Which of P, Q, G, T1 and T2 are needed: 8 electrons in 7 orbitals of the nitrite ion with its O1–N and N–O3 bonds stretched to 1.45 Å

The nitrite ion (NO₂⁻, SMILES O=N[O-], with its heavy atoms numbered from the left), with its O1–N and N–O3 bonds stretched from 1.27 to 1.45 Å. We keep 8 electrons in 7 localized RHF/6-31G orbitals, and freeze the other 16. Filled in the mean field: 1 = σ(O1–N), 2 = σ(N–O3), 3 = π(O1–N), 4 = π(N–O3). Empty: 5 = π*(O1–N–O3), 6 = σ*(O1–N), 7 = σ*(N–O3).

H = Σ h_pq E_pq + ½ Σ (pq|rs)(E_pq E_rs − δ_qr E_ps), where E_pq = a_p†a_q + b_p†b_q, and a and b annihilate up and down electrons. Our bounds are for this finite model, defined by these rounded integrals, with h_pq = h_qp, (pq|rs) = (qp|rs) = (rs|pq) and all others zero. Repulsion integrals under 15 were replaced by their mean field. All energies are in millihartree.
h11 = −3940, h22 = −3940, h33 = −3048, h44 = −3048, h55 = −3151, h66 = −3108, h77 = −3108, h12 = −163, h16 = 145, h17 = −100, h26 = 100, h27 = −145, h34 = −147, h35 = 182, h45 = 182, h67 = 49
(11|11) = 734, (11|22) = 445, (11|33) = 549, (11|44) = 317, (11|55) = 516, (11|66) = 686, (11|77) = 435, (22|22) = 734, (22|33) = 317, (22|44) = 549, (22|55) = 516, (22|66) = 435, (22|77) = 686, (33|33) = 617, (33|44) = 258, (33|55) = 422, (33|66) = 562, (33|77) = 314, (44|44) = 617, (44|55) = 422, (44|66) = 314, (44|77) = 562, (55|55) = 560, (55|66) = 514, (55|77) = 514, (66|66) = 692, (66|77) = 432, (77|77) = 692
(12|12) = 22, (13|13) = 39, (15|15) = 24, (16|16) = 209, (17|17) = 20, (24|24) = 39, (25|25) = 24, (26|26) = 20, (27|27) = 209, (34|34) = 15, (35|35) = 114, (36|36) = 25, (45|45) = 114, (47|47) = 25, (56|56) = 27, (57|57) = 27, (67|67) = 22
(11|12) = 24, (11|26) = −35, (11|27) = 124, (11|34) = 20, (11|45) = −97, (22|12) = 24, (22|16) = −124, (22|17) = 35, (22|34) = 20, (22|35) = −97, (33|16) = 113, (33|26) = −26, (33|27) = 62, (33|35) = 120, (33|45) = −69, (44|16) = −62, (44|17) = 26, (44|27) = −113, (44|35) = −69, (44|45) = 120, (55|12) = 15, (55|16) = −88, (55|27) = 88, (55|34) = 30, (55|35) = −67, (55|45) = −67, (66|16) = 27, (66|26) = −27, (66|27) = 118, (66|35) = 36, (66|45) = −93, (77|16) = −118, (77|17) = 27, (77|27) = −27, (77|35) = −93, (77|45) = 36
(12|16) = −22, (12|17) = 17, (12|26) = −17, (12|27) = 22, (12|67) = −15, (13|36) = 15, (13|56) = 26, (15|36) = 16, (15|56) = −16, (16|27) = −57, (16|34) = −36, (16|35) = 123, (16|45) = 26, (16|67) = −16, (17|67) = −17, (24|47) = −15, (24|57) = −26, (25|47) = −16, (25|57) = 16, (26|67) = 17, (27|34) = 36, (27|35) = −26, (27|45) = −123, (27|67) = 16, (34|35) = −30, (34|45) = −30

We want the energy E of the lowest singlet to within 3. In which order should the standard conditions be added, and which make others redundant? The variational 2-RDM (two-electron reduced density matrix) lower bound, or bootstrap, is a semidefinite program. Its unknowns are the one- and two-body moments (expectation values), and it minimizes ⟨H⟩ under conditions that the true state meets. The moments that it finds, the minimizer, need not be those of any state. They can be taken real, and averaged over spin rotations and the changes of orbitals' signs that leave H unchanged. They obey the sum rules ⟨N⟩ = 8, ⟨E_pq N⟩ = 8⟨E_pq⟩ and ⟨S²⟩ = 0, with ⟨b_p†a_q S₊⟩ = 0 since S₊ = Σ a_p†b_p annihilates a singlet. The usual conditions are ⟨O†O⟩ ≥ 0 for every O that removes two electrons (the P condition), adds two (Q) or moves one (G), and each splits into a singlet and a triplet block by the spin of O. We start with P alone. We leave aside doublet T2, which is by far the largest block. At each step we try several further conditions, and keep the cheapest that meets the target, or else the cheapest that gains at least nine tenths as much as the best.

For orbital 1, say, α1 = a1†a1, β1 = b1†b1, α1′ = 1 − α1, n1 = E11, m1 = 2 − n1, S1 is its spin, and z1 and d1 project on zero and double occupation. A configuration lists the number of electrons in each orbital. The upper bound comes from a trial state, here the lowest singlet eigenvector, at −15900.880. Its main configurations, with their weights rounded down, are 2222000 82.7%, 1212110 2.2%, 2121101 2.2%, 2221100 2.1%, 2212100 2.1%, 2220200 1.9%. Numbers are computed in floating point unless they are called proved. Proved bounds are rounded outwards. Unproved energies and gains can be off by 1 in their last digit, as we round them so that they add up. Working uses the printed numbers, an expectation value given without working uses the unrounded moments, and a 0 may be a small number rounded.

Step 1. P alone gives −21516.200, which leaves a gap of 5615.320. We show a few of the moments, rounded, in units of 10⁻³. We mostly pick ones that differ a lot from the trial state's, or that a test below depends on.
moment | meaning | trial state | minimizer
m2 | holes in σ(N–O3) | 52 | −1444
z1 | σ(O1–N) empty | 11 | −2440
z2 | σ(N–O3) empty | 11 | −2440
m1m2 | holes in σ(O1–N) times holes in σ(N–O3) | 4 | 10566
S1·S2 | spin correlation of σ(O1–N) and σ(N–O3) | 0 | −2199
E61 | an electron from σ(O1–N) to σ*(O1–N) | 95 | 1337
E72 | an electron from σ(N–O3) to σ*(N–O3) | −95 | −1337
Against the trial state, the minimizer changes the terms of H that move no electrons by −2806.24. Among the others, it saves most on moving an electron from σ(O1–N) to σ*(O1–N) (−1816.24), then an electron from σ(N–O3) to σ*(N–O3) (−1816.24).

To find the numbered tests, we scan thousands of simple inequalities at the minimizer, and pick a few that it breaks, favouring short ones with a large estimated gain.

(1) This tests the amplitude for moving a pair from σ(O1–N) to σ(N–O3) with the Q operators u = a1†b1† and v = a2†b2†.
⟨u†u⟩ = ⟨α1′β1′⟩ = ⟨z1⟩ = −2440, which is already impossible
⟨v†v⟩ = ⟨α2′β2′⟩ = ⟨z2⟩ = −2440, which is already impossible
⟨u†v⟩ = ⟨a2†b2†b1a1⟩ = ⟨½ E21²⟩ = ½(8) = 4
For O = u − v, ⟨O†O⟩ = −2440 + (−2440) − 2(4) = −4888, which is impossible. The trial state gives 17.7.

(2) X = α1′ + α3′ − β2′ takes integer values, so X(X − 1) ≥ 0.
⟨½X(X − 1)⟩ = ⟨β2′ − α1′β2′ + α1′α3′ − β2′α3′⟩ = −722 − 3374 + (−722) − (−722) = −4096, which is impossible. The trial state gives 29.

Erdahl's T1 condition is ⟨O†O + OO†⟩ ≥ 0 for any sum O of products of three annihilators. The three-body terms cancel. T2 is like T1, but for products of a creator followed by two annihilators. Doublet or quartet limits O to that spin.
A condition's cost is its number of Lagrange multipliers: one for an equation or inequality, and r(r + 1)/2 for each spin block with r rows, which makes 3724 for P, Q and G. Its least eigenvalue is that of its matrix at the current minimizer, in the moments' units, with a row for each distinct product of operators. Its gain is the rise in the bound when we add it and solve again.
condition | cost | least eigenvalue | gain
singlet Q | 406 | −2970 | 3848.579
triplet Q | 231 | −1000 | 3305.118
singlet G | 1225 | −11905 | 5523.545
triplet G | 1225 | −5951 | 3802.108
doublet T1 | 6328 | −2985 | 4882.081
quartet T1 | 630 | −1000 | 3175.973
quartet T2 | 10878 | −5956 | 5043.926
We keep singlet G, and the gap falls to 91.775.

Step 2.
moment | meaning | trial state | minimizer
d7 | σ*(N–O3) doubly occupied | 11 | 49
m3 | holes in π(O1–N) | 104 | 238
n5 | electrons in π*(O1–N–O3) | 207 | 395
m2n7 | holes in σ(N–O3) times electrons in σ*(N–O3) | 72 | 123
E53 | an electron from π(O1–N) to π*(O1–N–O3) | −185 | −144
With K = n5 + n6 + n7 electrons excited, ⟨K(K − 1)⟩/⟨K⟩ would be 1 for double excitations alone. It is 1.02 in the trial state and 1.76 in the minimizer, whose excitations come in larger bunches.

(3) This tests the spins and occupations of σ(N–O3), σ*(O1–N) and σ*(N–O3) with the T2 operators u = b2†a2b6 and v = b7†b6a7, writing (u,v) for ⟨u†v + vu†⟩.
(u,u) = ⟨α2β2′β6 + α2′β2β6′⟩ = ⟨½ m2 − z2 − ⅔ S2·S6⟩ = ½(52) − 16 − ⅔(12) = 2
(v,v) = ⟨β6α7β7′ + β6′α7′β7⟩ = ⟨½ n7 − d7 − ⅔ S6·S7⟩ = ½(92) − 49 − ⅔(16) ≈ −13.7, which is already impossible
(u,v) = ⟨a2†b7†b2a7⟩ = ⟨−⅔ S2·S7⟩ = −⅔(−45) = 30
For O = u − v, (O,O) = 2 + (−13.7) − 2(30) ≈ −72, which is impossible. The trial state gives 3.6.

(4) This tests the spins and occupations of σ(N–O3) and σ*(N–O3) with the Q operators u = a2†b7† and v = b2†a7†.
⟨u†u⟩ = ⟨α2′β7′⟩ = ⟨½ m2 − ¼ m2n7 − ⅓ S2·S7⟩ = ½(52) − ¼(123) − ⅓(−45) = 10.25
⟨v†v⟩ = ⟨β2′α7′⟩ = ⟨½ m2 − ¼ m2n7 − ⅓ S2·S7⟩ = ½(52) − ¼(123) − ⅓(−45) = 10.25
⟨u†v⟩ = ⟨−a2†b7†b2a7⟩ = ⟨⅔ S2·S7⟩ = ⅔(−45) = −30
For O = u + v, ⟨O†O⟩ = 10.25 + 10.25 + 2(−30) = −39.5, which is impossible. The trial state gives 2.6.

condition | cost | least eigenvalue | gain
singlet Q | 406 | −96 | 50.104
triplet Q | 231 | −20 | 17.879
triplet G | 1225 | −114 | 44.586
doublet T1 | 6328 | −108 | 62.839
quartet T1 | 630 | −25 | 19.879
quartet T2 | 10878 | −128 | 72.889
We keep quartet T2, and the gap falls to 18.886.

Step 3.
moment | meaning | trial state | minimizer
m3 | holes in π(O1–N) | 104 | 152
m4 | holes in π(N–O3) | 104 | 152
z2 | σ(N–O3) empty | 11 | −1
E61² | a pair from σ(O1–N) to σ*(O1–N) | −195 | −247
E72² | a pair from σ(N–O3) to σ*(N–O3) | −195 | −247

(5) This tests the amplitude for moving a pair from σ(N–O3) to σ*(N–O3) with the Q operators u = a2†b2† and v = a7†b7†.
⟨u†u⟩ = ⟨α2′β2′⟩ = ⟨z2⟩ = −1, which is already impossible
⟨v†v⟩ = ⟨α7′β7′⟩ = ⟨1 − n7 + d7⟩ = 1000 − 85 + 18 = 933
⟨u†v⟩ = ⟨a7†b7†b2a2⟩ = ⟨½ E72²⟩ = ½(−247) = −123.5
For O = 8u + v, ⟨O†O⟩ = 64(−1) + 933 + 16(−123.5) = −1107, which is impossible. The trial state gives 72.

(6) This tests the amplitude for moving a pair from σ(N–O3) to σ*(N–O3) with the G operators u = b2†a7 and v = b7†a2.
⟨u†u⟩ = ⟨β2′α7⟩ = ⟨¼ m2n7 + ⅓ S2·S7⟩ = ¼(66) + ⅓(−31) ≈ 6.2
⟨v†v⟩ = ⟨α2β7′⟩ = ⟨1 − ½ m2 − ½ n7 + ¼ m2n7 + ⅓ S2·S7⟩ = 1000 − ½(52) − ½(85) + ¼(66) + ⅓(−31) ≈ 938
⟨u†v⟩ = ⟨−a7†b7†b2a2⟩ = ⟨−½ E72²⟩ = −½(−247) = 123.5
For O = 8u − v, ⟨O†O⟩ = 64(6.2) + 938 − 16(123.5) ≈ −641, which is impossible. The trial state gives 98.

condition | cost | least eigenvalue | gain
singlet Q | 406 | −26 | 11.540
triplet Q | 231 | −6.0 | 3.396
triplet G | 1225 | −13 | 8.412
doublet T1 | 6328 | −8.4 | 1.752
quartet T1 | 630 | −1.8 | 0.263
The last addition has cut the gain of doublet T1 from 62.839 to 1.752. We keep singlet Q, and the gap falls to 7.346.

Step 4. The unit is now 10⁻⁴.
moment | meaning | trial state | minimizer
n5 | electrons in π*(O1–N–O3) | 2070 | 2233
n6 | electrons in σ*(O1–N) | 531 | 622
n6n7 | electrons in σ*(O1–N) times electrons in σ*(N–O3) | 42 | 153
E61E53 | electrons from σ(O1–N) to σ*(O1–N) and from π(O1–N) to π*(O1–N–O3) | −2732 | −2896
E72E54 | electrons from σ(N–O3) to σ*(N–O3) and from π(N–O3) to π*(O1–N–O3) | 2732 | 2896
Against the trial state, the minimizer changes the terms of H that move no electrons by +17.92. Among the others, it saves most on moving two electrons from σ(O1–N) and π(O1–N) to π*(O1–N–O3) and σ*(O1–N) (−4.12), then two electrons from σ(N–O3) and π(N–O3) to π*(O1–N–O3) and σ*(N–O3) (−4.12), then a pair from σ(O1–N) to σ*(O1–N) (−2.65).

condition | cost | least eigenvalue | gain
triplet Q | 231 | −5.7 | 0.063
triplet G | 1225 | −4.8 | 0.014
doublet T1 | 6328 | −23 | 0.618
quartet T1 | 630 | −5.3 | 0.102
We keep doublet T1, and the gap falls to 6.728.

In one more step we solve with 3 conditions, but the one that we would keep narrows the gap by only 2%. We stop without it.

The bound falls short of the target.

T2′ extends T2 by letting each of its two squares add its own single annihilators, on any of the same orbitals, to O.
We are left with singlet P, triplet P, singlet G, quartet T2, singlet Q and doublet T1, which cost 19474 and leave 6.728. For comparison, P, Q and G leave 16.865, and all nine blocks leave 6.547. Adding all of T2′ to those, at a cost of 74781, would leave 1.897.

For the conditions that we kept, the Lagrange multipliers write H as a constant plus terms with nonnegative expectation values (a sum-of-squares certificate, too long to print). Rounding them and the trial state, checking in exact arithmetic and rounding the result outwards proves −15907.608 ≤ E ≤ −15900.879.
Evaluating the certificate in the trial state shows where the remaining gap is, rounded so as to add up: 0.144 in singlet P, 3.960 in singlet G, 1.439 in quartet T2, 0.643 in singlet Q and 0.542 in doublet T1. The other condition has under 0.001.